Critical couplings of the exponential well, from Birman–Schwinger traces

In the continuum in three dimensions, H = −∇² − g v(r) (ħ = 1, mass ½), with v(r) = e^(−r). Bound states with ℓ = 0 appear at couplings g₁ < g₂ < …. Bound the first two from the sums Tₙ = Σⱼ gⱼ⁻ⁿ, then repeat for v multiplied by e^(−r) and for v multiplied by r.

Bounds are rounded outwards (lower ones down, upper ones up). Percentages come from the printed numbers.

At zero energy the reduced radial function obeys f″ = −g v f. Starting from f(∞) = 1, it is regular when the Jost function D(g) = f(0) vanishes. In f = Σ(−g)ⁿfₙ, with f₀ = 1, each fₙ₊₁ is v fₙ integrated twice from infinity. With D = Σ(−g)ⁿdₙ:

v f₀ = e^(−r)
f₁ = e^(−r)
d₁ = 1
v f₁ = e^(−2r)
f₂ = e^(−2r)/4
d₂ = 1/4 = 0.25
v f₂ = e^(−3r)/4
f₃ = e^(−3r)/36
d₃ = 1/36 ≈ 0.02777778
v f₃ = e^(−4r)/36
f₄ = e^(−4r)/576
d₄ = 1/576 ≈ 0.001736111
d₅ = 1/14400

Decimals are shown rounded, and later steps use unrounded values. D is the determinant Π(1 − g/gⱼ) of a positive kernel, so T₁ = d₁, T₂ = d₁T₁ − 2d₂, and so on by Newton's identities:

T₂ = 1 − 1/2 = 1/2 = 0.5
T₃ = 1/2 − 1/4 + 1/12 = 1/3 ≈ 0.3333333
T₄ = 1/3 − 1/8 + 1/36 − 1/144 = 11/48 ≈ 0.2291667
T₅ ≈ 0.1583333

Positivity means Tₙ^(−1/n) < g₁ < Tₙ₋₁/Tₙ. By Bonferroni's inequalities, the first zero of D cut off at order n is a lower bound for odd n and an upper one for even n. A validated node count gives 1.4457964 < g₁ < 1.4457965, and brackets give each printed bound's relative error, from the middle of that interval.

n | Tₙ^(−1/n) | Tₙ₋₁/Tₙ | zero at order n
1 | 1.00 (31%) | none | 1.00 (31%)
2 | 1.414 (2.2%) | 2.00 (38%) | 2.00 (38%)
3 | 1.4422 (0.25%) | 1.500 (3.7%) | 1.429 (1.2%)
4 | 1.44531 (0.034%) | 1.4546 (0.61%) | 1.44678 (0.068%)
5 | 1.445724 (0.0050%) | 1.4474 (0.11%) | 1.445756 (0.0028%)

Four traces also define a 2×2 Ritz problem, (T₁ − gT₂)(T₃ − gT₄) = (T₂ − gT₃)², or g² − 18g + 24 = 0. Its roots G₁ ≈ 1.450166 and G₂ ≈ 16.550 give g₁ ≤ 1.4502, 2.0 times closer than T₃/T₄, and g₂ ≤ 16.55. Taking G₂⁻⁴ ≈ 0.0000133 out of T₄ raises that trace's bound from 1.445313 to g₁ ≥ 1.445334, which removes 4.3% of its error. Taking G₁⁻² ≈ 0.47552 out of T₂ gives g₂ ≥ 6.39, which is 16% below the node count's g₂ ≈ 7.6178.

For v multiplied by e^(−r):
v f₀ = e^(−2r)
f₁ = e^(−2r)/4
d₁ = 1/4 = 0.25
v f₁ = e^(−4r)/4
f₂ = e^(−4r)/64
d₂ = 1/64 = 0.015625
v f₂ = e^(−6r)/64
f₃ = e^(−6r)/2304
d₃ = 1/2304 ≈ 0.0004340278
v f₃ = e^(−8r)/2304
f₄ = e^(−8r)/147456
d₄ = 1/147456 ≈ 6.781684×10⁻⁶
T₂ = 1/16 − 1/32 = 1/32 = 0.03125
T₃ = 1/128 − 1/256 + 1/768 = 1/192 ≈ 0.005208333
T₄ = 1/768 − 1/2048 + 1/9216 − 1/36864 = 11/12288 ≈ 0.0008951823
Then g² − 72g + 384 = 0, so 5.7813 ≤ g₁ ≤ 5.801 and, from T₂, 25.5 ≤ g₂ ≤ 66.2.

For v multiplied by r:
v f₀ = r e^(−r)
f₁ = (2 + r)e^(−r)
d₁ = 2
v f₁ = (2r + r²)e^(−2r)
f₂ = (7/8 + r + r²/4)e^(−2r)
d₂ = 7/8 = 0.875
v f₂ = (7r/8 + r² + r³/4)e^(−3r)
f₃ = (53/324 + 65r/216 + r²/6 + r³/36)e^(−3r)
d₃ = 53/324 ≈ 0.1635802
v f₃ = (53r/324 + 65r²/216 + r³/6 + r⁴/36)e^(−4r)
f₄ = (2801/165888 + 899r/20736 + 265r²/6912 + r³/72 + r⁴/576)e^(−4r)
d₄ = 2801/165888 ≈ 0.01688489
T₂ = 4 − 7/4 = 9/4 = 2.25
T₃ = 9/2 − 7/4 + 53/108 = 175/54 ≈ 3.240741
T₄ = 175/27 − 63/32 + 53/162 − 2801/41472 = 21991/4608 ≈ 4.772352
Then g² − (3363768/351439)g + 2118528/351439 = 0, so 0.676582 ≤ g₁ ≤ 0.6779 and, from T₂, 3.69 ≤ g₂ ≤ 8.90.

In these two cases node counts give g₁ ≈ 5.7832 and 0.676682, and g₂ ≈ 30.471 and 4.3077, so g₂/g₁ goes from 5.27 to 5.27 and 6.37. Bargmann's 1/T₁ now falls short of g₁ by 31% and 26%, and T₂^(−1/2) by 2.2% and 1.5%.